Two proposed lower bounds for one electron and charges 2 and 3/2 at R = 0.9

In atomic units and in the continuum, h = −∇²/2 − 2/r₁ − 3/(2r₂), with the centres fixed 0.9 apart. E is its lowest level.
Test these claims.
(a) The 1s orbital of the first centre is that atom's exact ground state, so perturbing it to first order gives E ≥ −2 − (3/2)·(1 − 2.8·e^(−3.6))/0.9.
(b) Give the centres 3/4 and 1/4 of the kinetic energy: E ≥ −2/(3/4) − (9/8)/(1/4).

Final and intermediate bounds are rounded outwards (lower ones down, upper ones up) unless marked otherwise, with their coefficients and those of P rounded in the safe direction. Gaps come from the printed bounds.

1. A bound that holds. Put ξ = (r₁ + r₂)/0.9, η = (r₂ − r₁)/0.9, x = (1 − η)/2 and ψ = (ξ + c)^σ·e^(βη − pξ)P(x), with σ = 3.15/(2p) − 1. Then hψ/ψ + 2p²/0.9² = (GP/P − f)/(2r₁r₂), where y = 1/(ξ + c),
f = σ[2pc + σ + 1 − 2(p(c² − 1) + cσ)y + (σ − 1)(c² − 1)y²] and GP = x(1 − x)(4(p² − β²)P + 4βP′ − P″) + (1 − 2x)((2β − 0.45)P − P′).
By Barta's inequality, P > 0 and GP ≥ P·max f prove that h is at least −2p²/R², with R the distance between the centres. P comes from the power series, and a polynomial is nonnegative on [0, 1] if its coefficients' running sums are.
At p = 1.26, σ = 3.15/2.52 − 1 = 0.25, and c = 0.9 gives f ≤ 0.880 + 0.008y + 0.036y² ≤ 0.895 for 0 < y ≤ 1/1.9.
With β = 0.4, P = 1 − 0.55x + 0.83x² − 0.05x³ + 0.24x⁴ has GP − 0.895P = 0.005 + 0.01015x + 0.04753x² − 0.009398x³ + 1.455048x⁴ − 0.047984x⁵ − 1.370496x⁶, with running sums 0.005, 0.01515, 0.06268, 0.053282, 1.50833, 1.460346, 0.08985.
So E ≥ −2·1.26²/0.9² = −3.92.

2. A trial state. Take e^(−1.15ξ)Y with Y = 1 + 0.3η + 0.3η². The volume element is (ξ² − η²)dξ dη. So for charges Z₁ and Z₂ and a decay rate w in ξ, ⟨h⟩ = 2⟨w²(ξ² − 1) + (1 − η²)Y′²/Y² − R(Z₁ + Z₂)ξ − R(Z₁ − Z₂)η⟩/(R²⟨ξ² − η²⟩), with separate averages over ξ and η. The weight e^(−2.3ξ) on ξ > 1 gives ⟨ξ⟩ = 33/23 and ⟨ξ²⟩ = 1189/529. Also
Y² = 1 + 0.6η + 0.69η² + 0.18η³ + 0.09η⁴ and (1 − η²)Y′² = 0.09 + 0.36η + 0.27η² − 0.36η³ − 0.36η⁴.
The weight Y² has mean 1.248 on |η| < 1, and gives ⟨η⟩ = 59/312, ⟨η²⟩ = 1271/3276 and ⟨(1 − η²)Y′²/Y²⟩ = 9/104. So
⟨h⟩ ≈ 2(1.15²·1.2476 + 0.086538 − 3.15·1.4348 − 0.45·0.18910)/(0.9²(2.2476 − 0.38797)), and ⟨h⟩ ≤ −3.808.

3. The claims.
(a) comes to −3.540 (rounded down), and is false: the trial state lies at least 0.268 below it. E is concave in the second charge, so its tangent is an upper bound.
(b) comes to −7.167 (rounded down), and is sound. The best share for the first is 4/7, which gives −49/8.

Result: −3.92 ≤ E ≤ −3.808. Relative to the trial state's total binding, 3.808, the gaps are 2.9% (local energy) and 88.2% (claim (b)).